An electron in a layer with image forces and a magnetic field: hypervirial bounds

In effective atomic units, H = −½ d²/dz² − 0.25/z + 0.03125z² acts in the 1D continuum region 0 < z < 3, with ψ = 0 on both walls. The 1/z term is the attraction to an image charge. A magnetic field B = 0.25 lies in the plane of the walls, and the momentum along them centres its parabola at z = 0. Use moments of the density to locate E, the lowest level, and its force on the wall at z = R = 3, meaning −∂E/∂R at fixed potential.

Bounds, including intermediate ones, are rounded outwards (lower ones down, upper ones up), and the e at which the search starts is rounded down. Gaps come from the printed numbers.

With z = 3x and e = 18E, u = ψ obeys −u″ + Qu = eu, where Q = −(3/2)/x + (81/16)x². Let ∫u² dx = 1 and w = u′(1)². For g(0) = 0, the commutator with g∂ + ∂g gives ⟨Dg⟩ = g(1)w, where Dg = ½g‴ + 2(e − Q)g′ − Q′g. So
  g = x: w = 2e + (3/2)⟨1/x⟩ − (81/4)⟨x²⟩
  g = x²: w = 4e⟨x⟩ + 9/2 − (243/8)⟨x³⟩
  g = x³: w = 6e⟨x²⟩ + 3 + (15/2)⟨x⟩ − (81/2)⟨x⁴⟩
  g = x⁴: w = 8e⟨x³⟩ + 12⟨x⟩ + (21/2)⟨x²⟩ − (405/8)⟨x⁵⟩
  g = x⁵: w = 10e⟨x⁴⟩ + 30⟨x²⟩ + (27/2)⟨x³⟩ − (243/4)⟨x⁶⟩
  g = x⁶: w = 12e⟨x⁵⟩ + 60⟨x³⟩ + (33/2)⟨x⁴⟩ − (567/8)⟨x⁷⟩
If Dg > 0 inside and g(1) ≤ 0, the two sides have opposite signs, so no level has that e. Dg is linear in e, so checking two energies excludes all between. The windows below are placed knowing the levels, from local-energy bounds.

The term 0.03125z² is at least 0. Removing the wall at z = 3 lowers every level, to the Coulomb level n = 1, so E ≥ −0.25²/(2·1²) = −0.03125. The search therefore starts at e = −1.

g = x − 2x² + x³ has g(1) = 0 and
  x·Dg = e(2x − 8x² + 6x³) + 3/2 − 6x + (15/2)x² − (81/4)x³ + (243/4)x⁴ − (81/2)x⁵.
At e = −1 that is 3/2 − 8x + (31/2)x² − (105/4)x³ + (243/4)x⁴ − (81/2)x⁵, which stays above 0.16 on 0 < x < 1, coming closest near x = 0.33.
At e = 1 that is 3/2 − 4x − ½x² − (57/4)x³ + (243/4)x⁴ − (81/2)x⁵, which stays above 0.036 on 0 < x < 1, coming closest near x = 0.43.
This excludes −1 ≤ e ≤ 1.

g = x − 3x² + 2x³ has g(1) = 0 and
  x·Dg = e(2x − 12x² + 12x³) + 3/2 − (15/2)x + 15x² − (81/4)x³ + (729/8)x⁴ − 81x⁵.
At e = 1 that is 3/2 − (11/2)x + 3x² − (33/4)x³ + (729/8)x⁴ − 81x⁵, which stays above 0.43 on 0 < x < 1, coming closest near x = 0.29.
At e = 2 that is 3/2 − (7/2)x − 9x² + (15/4)x³ + (729/8)x⁴ − 81x⁵, which stays above 0.26 on 0 < x < 1, coming closest near x = 0.33.
This excludes 1 ≤ e ≤ 2.

g = 3x − 7x² − 24x³ + 73x⁴ − 65x⁵ + 20x⁶ has g(1) = 0 and
  x·Dg = e(6x − 28x² − 144x³ + 584x⁴ − 650x⁵ + 240x⁶) + 9/2 − (207/2)x + 696x² − (4977/4)x³ + (4281/8)x⁴ + 1302x⁵ − (29565/8)x⁶ + (15795/4)x⁷ − (2835/2)x⁸.
At e = 2 that is 9/2 − (183/2)x + 640x² − (6129/4)x³ + (13625/8)x⁴ + 2x⁵ − (25725/8)x⁶ + (15795/4)x⁷ − (2835/2)x⁸, which stays above 0.37 on 0 < x < 1, coming closest near x = 0.10.
At e = 6 that is 9/2 − (135/2)x + 528x² − (8433/4)x³ + (32313/8)x⁴ − 2598x⁵ − (18045/8)x⁶ + (15795/4)x⁷ − (2835/2)x⁸, which stays above 0.14 on 0 < x < 1, coming closest near x = 0.39.
This excludes 2 ≤ e ≤ 6.

g = 3x − 165x² + 826x³ − 1490x⁴ + 1142x⁵ − 316x⁶ has g(1) = 0 and
  x·Dg = e(6x − 660x² + 4956x³ − 11920x⁴ + 11420x⁵ − 3792x⁶) + 9/2 + (3471/2)x − 11685x² + (74217/4)x³ + (11751/8)x⁴ − 38667x⁵ + (301725/4)x⁶ − (138753/2)x⁷ + (44793/2)x⁸.
At e = 15 that is 9/2 + (3651/2)x − 21585x² + (371577/4)x³ − (1418649/8)x⁴ + 132633x⁵ + (74205/4)x⁶ − (138753/2)x⁷ + (44793/2)x⁸, which stays above 0.54 on 0 < x < 1, coming closest near x = 0.26.
At e = 20 that is 9/2 + (3711/2)x − 24885x² + (470697/4)x³ − (1895449/8)x⁴ + 189733x⁵ − (1635/4)x⁶ − (138753/2)x⁷ + (44793/2)x⁸, which stays above 2 on 0 < x < 1, coming closest near x = 0.21.
This excludes 15 ≤ e ≤ 20.

Local-energy bounds show that the lowest level is the only one between e = 6 and 15, with the next Δ ≈ 29.0 higher. For each degree of g, linear programs extend chains of excluded windows inwards from those two values until the steps become small, each aimed part of the way to the known level and checked exactly. On what is left, any g with g(1) = 1 puts w between the extremes of Dg.
degree | new windows | e ≥ | e ≤ | gap/Δ | w ≥ | w ≤ | seconds
4 | 0 | 6.0 | 15.0 | 0.31 | 10 | 32 | 0.05
6 | 11 | 7.0 | 9.5 | 0.086 | 13.2 | 18.3 | 0.2
8 | 8 | 7.2 | 8.9 | 0.059 | 13.4 | 17.1 | 0.2
10 | 25 | 7.31 | 7.72 | 0.014 | 13.61 | 14.46 | 0.5
12 | 10 | 7.33 | 7.61 | 0.0097 | 13.65 | 14.23 | 0.4
14 | 3 | 7.34 | 7.60 | 0.0090 | 13.68 | 14.20 | 0.3
16 | 4 | 7.35 | 7.59 | 0.0083 | 13.70 | 14.18 | 0.4
The best of these give 0.408 ≤ E ≤ 0.422, and the force w/(2R³) = w/54 lies between 0.2537 and 0.2626.

The eigenfunction has e ≈ 7.37, ⟨1/x⟩ ≈ 2.703, ⟨x⟩ ≈ 0.4656 and ⟨x²⟩ ≈ 0.2499 (uncertified), so the first relation reads w ≈ 14.74 + 4.05 − 5.06 ≈ 13.7.